A one-dimensional cluster A₂BC with contact forces

The real line holds two bosons A of mass 1, one particle B of mass 3 and one particle C of mass 1. H = Σpᵢ²/2mᵢ + Σgᵢⱼδ(xᵢ − xⱼ) over six pairs (ħ = 1), where g(AA) = −2, g(AB) = −1, g(AC) = −1 and g(BC) = 1. Is A₂BC stable, and where is the bottom E of its spectrum?

Decimal bounds, including those on the margin of stability, are rounded outwards (lower ones down, upper ones up). Percentages come from the printed bounds.

A pair of reduced mass μ has the cusp exp(−κ|x|), with κ = −μg: κ(AA) = 2 × 1/2 = 1, κ(AB) = 1 × 3/4 = 3/4, κ(AC) = 1 × 1/2 = 1/2 and κ(BC) = −1 × 3/4 = −3/4. So A₂ is bound at −½ × 1 × 2 = −1, AB is bound at −½ × 3/4 × 1 = −3/8 and AC is bound at −½ × 1/2 × 1 = −1/4.

Hall–Post: the internal kinetic energy is the sum of the pairs' relative ones with weights (mᵢ + mⱼ)/6, and each weight divides that pair's energy. Dropping the BC repulsion leaves E ≥ −1/(1/3) − 2 × (3/8)/(2/3) − 2 × (1/4)/(1/3) = −45/8 = −5.6250.

Barta: E is at least the least Hψ/ψ of any positive ψ. The product ψ of the six cusps cancels every δ, and decays in each gap at the rate a = Σκ of the pairs spanning it. With vᵢ = −∂ᵢ ln ψ/mᵢ, the six orderings up to reflection have
ordering | a | v | Hψ/ψ = −Σ½mv² | probability
AABC | 9/4, 5/2, 1/4 | −9/4, −1/4, 3/4, 1/4 | −81/32 − 1/32 − 27/32 − 1/32 = −55/16 | 27/236
AACB | 9/4, 5/2, 3/4 | −9/4, −1/4, 7/4, 1/4 | −81/32 − 1/32 − 49/32 − 3/32 = −67/16 | 9/236
ABAC | 9/4, 3/2, 1/4 | −9/4, 1/4, 5/4, 1/4 | −81/32 − 3/32 − 25/32 − 1/32 = −55/16 | 45/236
ABCA | 9/4, 3/2, 9/4 | −9/4, 1/4, −3/4, 9/4 | −81/32 − 3/32 − 9/32 − 81/32 = −87/16 | 5/236
ACAB | 9/4, 3/2, 3/4 | −9/4, 3/4, 3/4, 1/4 | −81/32 − 9/32 − 9/32 − 3/32 = −51/16 | 15/236
BAAC | 3/4, 3/2, 1/4 | −1/4, −3/4, 5/4, 1/4 | −3/32 − 9/32 − 25/32 − 1/32 = −19/16 | 135/236
The least value, in ABCA, proves E ≥ −87/16 = −5.4375. The probabilities go as 1/Πa, and averaging gives E ≤ −1041/472 ≤ −2.2055.

The v need not be a gradient. Squaring ∂ᵢ + mᵢvᵢ proves E ≥ −max Σ½mv² whenever the separation speeds of two neighbours, before and after their exchange, add up to at least −2g: 4 for AA, 2 for AB, 2 for AC and −2 for BC. The optimum rounds to this, with v reversed and negated in mirror images.
ordering | v | Σ½mv²
AABC | −2.1, −0.1, 0.68, 0.15 | 2.91485
AACB | −1.86, 0.14, 1.53, 0.06 | 2.91545
ABAC | −1.91, −0.05, 1.17, 0.91 | 2.9263
ABCA | −1.65, 0.28, −0.72, 1.54 | 2.92385
ACAB | −2.13, −0.1, 0.51, 0.58 | 2.9081
BAAC | −0.73, −0.59, 1.41, 1.38 | 2.91965
In ABAC, for instance, AB has 1.86 + 0.14 = 2 with BAAC, BA has 1.22 + 0.78 = 2 with AABC and AC has −0.26 + 2.26 = 2 with ABCA. Hence E ≥ −2.9263.

For an upper bound, let the rate in a gap depend freely on the two groups that it separates: a = 2.1 for A–ABC, 1.5 for B–A₂C, 0.77 for C–A₂B, 2.4 for A₂–BC and 2 for AB–AC.
ordering | probability, rounded to sum to 1 | v | Σ½mv² | contacts Σga
AABC | 0.1835 | −2.1, −0.3, 163/300, 0.77 | 2.989 | −4.2 − 2.4 + 0.77 = −5.83
AACB | 0.0942 | −2.1, −0.3, 0.9, 0.5 | 3.030 | −4.2 − 2.4 + 1.5 = −5.1
ABAC | 0.2202 | −2.1, 1/30, 1.23, 0.77 | 3.260 | −2.1 − 2 − 0.77 = −4.87
ABCA | 0.0808 | −2.1, 1/30, −0.1, 2.1 | 4.417 | −2.1 + 2 − 2.1 = −2.2
ACAB | 0.1130 | −2.1, 0.1, 0.5, 0.5 | 2.710 | −2.1 − 2 − 1.5 = −5.6
BAAC | 0.3083 | −0.5, −0.5, 1.23, 0.77 | 1.553 | −1.5 − 4 − 0.77 = −6.27
The unrounded entries give E ≤ −2.6728, and sums of 3, 8 and 24 such functions, with identical particles told apart and then symmetrized, give −2.7084, −2.7424 and −2.7500 (1.2 s).

Against E ≤ −2.7500, relative gaps are 105% for Hall–Post, 98% for Barta and 6.1% for the unrounded v, whose bound is −2.9186 (10 ms). Dropping the BC repulsion lowers that to −3.332. Uncertified, the optimum's multipliers (and the trial state) give probability 0.186 (0.263) to BAAC, 0.213 (0.229) to ABAC and 0.201 (0.199) to AABC, the trial state's three likeliest orderings, while ⟨δ⟩ is 1.23 (1.21) for AA, 1.06 (1.06) for AB, 0.72 (0.66) for AC and 0.16 (0.38) for BC.

The same bound on the fragments gives thresholds of at least −2.3129 for C + A₂B, at least −1.8832 for B + A₂C, −1 for A₂ + BC, −5/8 for AB + AC and at least −0.6014 for A + ABC. So A₂BC is stable, by at least 0.4371, or about 16% of |E|.